A particle in a polyiamond of eleven triangles

▲A ▼B ▲C ▼D
▼E ▲F ▼G ▲H
▲I ▼J ·· ▼K

These equilateral triangles of side 1 are joined along their common edges. Bound the lowest eigenvalue λ₁ of the continuum −∇² with hard walls. Then enclose the next levels.

Bounds are rounded outwards (lower ones down, upper ones up), and the tabulated levels μ are rounded down. Gaps and ratios come from the printed bounds.

The area is 11√3/4, so Faber–Krahn gives λ₁ ≥ 3.814. Along the three lattice directions, chord lengths ℓ are at most (3, 3, 2) in C and G; (3, 2, 2) in B and F; (2, 2, 2) in A and E. Each chord costs at least π²/ℓ², |∇ψ|² is 2/3 of the three squared derivatives' sum, and no triangle, listed or not, has a smaller Σ1/ℓ² than the first, so λ₁ ≥ (2π²/3)(1/9 + 1/9 + 1/4) ≥ 3.107.

Crouzeix–Raviart functions are linear on each triangle and match only at edge midpoints. Their lowest level μ obeys μu = 16u − 4s, where s sums u over the other edges of an edge's two triangles. By Collatz–Wielandt, the largest s/u for any positive u on the 11 inner edges bounds μ from below:

edge | u | s | s/u ≤
AB | 11 | 11 + 20 = 31 | 2.819
AE | 11 | 11 + 21 = 32 | 2.910
BC | 20 | 11 + 17 + 31 = 59 | 2.950
CD | 17 | 20 + 31 = 51 | 3.000
CG | 31 | 20 + 17 + 32 + 24 = 93 | 3.000
EF | 21 | 11 + 32 + 20 = 63 | 3.000
FG | 32 | 31 + 21 + 20 + 24 = 96 | 3.000
FJ | 20 | 21 + 32 + 7 = 60 | 3.000
GH | 24 | 31 + 32 + 8 = 71 | 2.959
HK | 8 | 24 | 3.000
IJ | 7 | 20 | 2.858

So μ ≥ 16 − 4×3 = 4, from CD, CG, EF, FG, FJ and HK. Liu's bound 1/λ₁ ≤ 1/μ + (0.1893h)² allows for what such functions miss on triangles of side h. With h = 1 it gives λ₁ ≥ 3.498. From above, take a continuous piecewise linear ψ with these values on the lattice with h = 1/2, where dots lie on the wall:

     ·   ·   ·   ·   ·
   ·  11  13   7   ·
 ·  11  20  16   ·
   ·  14  16   8   ·
     ·   8   ·   2   ·
   ·   2   ·   ·   ·
 ·   ·   ·       ·

With Σψ² = 1704 and Σψψ′ = 3457 over neighbouring pairs, λ₁ ≤ 32(5112 − 3457)/(5112 + 3457) ≤ 6.181. On finer meshes, the same two methods give:

h | edges | μ | lower | upper | gap/upper | time
1/2 | 55 | 4.87937 | 4.675 | 6.175 | 24% | 10 ms
1/4 | 242 | 5.1769 | 5.117 | 5.603 | 8.7% | 20 ms
1/8 | 1012 | 5.2849 | 5.269 | 5.435 | 3.1% | 30 ms
1/16 | 4136 | 5.324 | 5.320 | 5.380 | 1.1% | 0.4 s (also bounding λ₂ to λ₉)

The finest mesh also proves λ₂ ≥ ρ = 12.4. For a normalized trial state u of energy Λ < ρ and a field σ with div σ = −Λu, let η² = ∫|σ − ∇u|². Lehmann–Goerisch gives 1/λ₁ ≤ 1/Λ + ρη²/(Λ²(ρ − Λ)).

degree | triangles | η² | lower | upper Λ | gap/upper | time
2 | 44 | 0.099 | 5.25 | 5.43 | 3.3% | 10 ms
4 | 44 | 0.023 | 5.324 | 5.365 | 0.76% | 20 ms
2 | 112, graded | 0.019 | 5.334 | 5.368 | 0.63% | 20 ms
4 | 180, graded | 0.000113 | 5.35001 | 5.350214 | 0.0038% | 50 ms

With λ₆ ≥ 25 and five trial states of degree 4, the matrix form of the same bound gives:

level | Liu, h = 1/16 | lower | upper | upper over λ₁'s
2 | 12.43 | 12.5228 | 12.5240 | 2.34
3 | 13.13 | 13.2184 | 13.2193 | 2.47
4 | 17.93 | 18.0283 | 18.0296 | 3.37
5 | 21.25 | 21.3680 | 21.3706 | 3.99